A one-dimensional cluster A₂B₂ with contact forces

The real line holds two bosons A of mass 4 and two bosons B of mass 1. H = Σpᵢ²/2mᵢ + Σgᵢⱼδ(xᵢ − xⱼ) over six pairs (ħ = 1), where g(AA) = −3, g(AB) = −1 and g(BB) = 1. Is A₂B₂ stable, and where is the bottom E of its spectrum?

Decimal bounds, including those on the margin of stability, are rounded outwards (lower ones down, upper ones up). Percentages come from the printed bounds.

A pair of reduced mass μ has the cusp exp(−κ|x|), with κ = −μg: κ(AA) = 3 × 2 = 6, κ(AB) = 1 × 4/5 = 4/5 and κ(BB) = −1 × 1/2 = −1/2. So A₂ is bound at −½ × 6 × 3 = −9 and AB is bound at −½ × 4/5 × 1 = −2/5.

Hall–Post: the internal kinetic energy is the sum of the pairs' relative ones with weights (mᵢ + mⱼ)/10, and each weight divides that pair's energy. Dropping the BB repulsion leaves E ≥ −9/(4/5) − 4 × (2/5)/(1/2) = −289/20 = −14.4500.

Barta: E is at least the least Hψ/ψ of any positive ψ. The product ψ of the six cusps cancels every δ, and decays in each gap at the rate a = Σκ of the pairs spanning it. With vᵢ = −∂ᵢ ln ψ/mᵢ, the four orderings up to reflection have
ordering | a | v | Hψ/ψ = −Σ½mv² | probability, rounded to sum to 1
AABB | 38/5, 16/5, 11/10 | −19/10, 11/10, 21/10, 11/10 | −361/50 − 121/50 − 441/200 − 121/200 = −249/20 | 0.3289
ABAB | 38/5, 71/10, 11/10 | −19/10, 1/2, 3/2, 11/10 | −361/50 − 1/8 − 9/2 − 121/200 = −249/20 | 0.1483
ABBA | 38/5, 71/10, 38/5 | −19/10, 1/2, −1/2, 19/10 | −361/50 − 1/8 − 1/8 − 361/50 = −1469/100 | 0.0107
BAAB | 11/10, 71/10, 11/10 | −11/10, −3/2, 3/2, 11/10 | −121/200 − 9/2 − 9/2 − 121/200 = −1021/100 | 0.5121
The least value, in ABBA, proves E ≥ −1469/100 = −14.6900. The probabilities go as 1/Πa, halved for ABBA and BAAB with no separate mirror image, and averaging with their unrounded values gives E ≤ −11.3268.

The v need not be a gradient. Squaring ∂ᵢ + mᵢvᵢ proves E ≥ −max Σ½mv² whenever the separation speeds of two neighbours, before and after their exchange, add up to at least −2g: 6 for AA, 2 for AB and −2 for BB. The optimum rounds to this, with v reversed and negated in mirror images.
ordering | v | Σ½mv²
AABB | −1.83, 1.17, 1.84, 0.84 | 11.4812
ABAB | −1.8, 0.12, 1.45, 1.27 | 11.49865
ABBA | −1.68, 0.5, −0.5, 1.68 | 11.5396
BAAB | −1.58, −1.5, 1.5, 1.58 | 11.4964
In AABB, for instance, AA has 2 × 3 = 6, AB has 0.67 + 1.33 = 2 with ABAB and BB has 2 × (−1) = −2. Hence E ≥ −11.5396.

For an upper bound, let the rate in a gap depend freely on the two groups that it separates: a = 7.5 for A–AB₂, 1.3 for B–A₂B, 3.1 for A₂–B₂ and 7.3 for AB–AB.
ordering | probability | v | Σ½mv² | contacts Σga
AABB | 0.3722 | −1.875, 1.1, 1.8, 1.3 | 11.92 | −22.5 − 3.1 + 1.3 = −24.3
ABAB | 0.1581 | −1.875, 0.2, 1.5, 1.3 | 12.40 | −7.5 − 7.3 − 1.3 = −16.1
ABBA | 0.0137 | −1.875, 0.2, −0.2, 1.875 | 14.10 | −7.5 + 7.3 − 7.5 = −7.7
BAAB | 0.4560 | −1.3, −1.5, 1.5, 1.3 | 10.69 | −1.3 − 21.9 − 1.3 = −24.5
The unrounded entries give E ≤ −11.4046, and sums of 3, 8 and 24 such functions, with identical particles told apart and then symmetrized, give −11.4217, −11.4320 and −11.4353 (0.68 s).

Against E ≤ −11.4353, relative gaps are 26% for Hall–Post, 28% for Barta and 0.49% for the unrounded v, whose bound is −11.4908 (9 ms). Dropping the BB repulsion lowers that to −12.137. Uncertified, the optimum's multipliers (and the trial state) give probability 0.379 (0.424) to BAAB, 0.439 (0.399) to AABB and 0.166 (0.163) to ABAB, the trial state's three likeliest orderings, while ⟨δ⟩ is 6.09 (6.09) for AA, 1.29 (1.29) for AB and 0.47 (0.56) for BB.

The same bound on the fragments gives thresholds of at least −10.5626 for B + A₂B, −9 for A₂ + B₂, −4/5 for AB + AB and at least −0.6004 for A + AB₂. So A₂B₂ is stable, by at least 0.8727, or about 7.6% of |E|.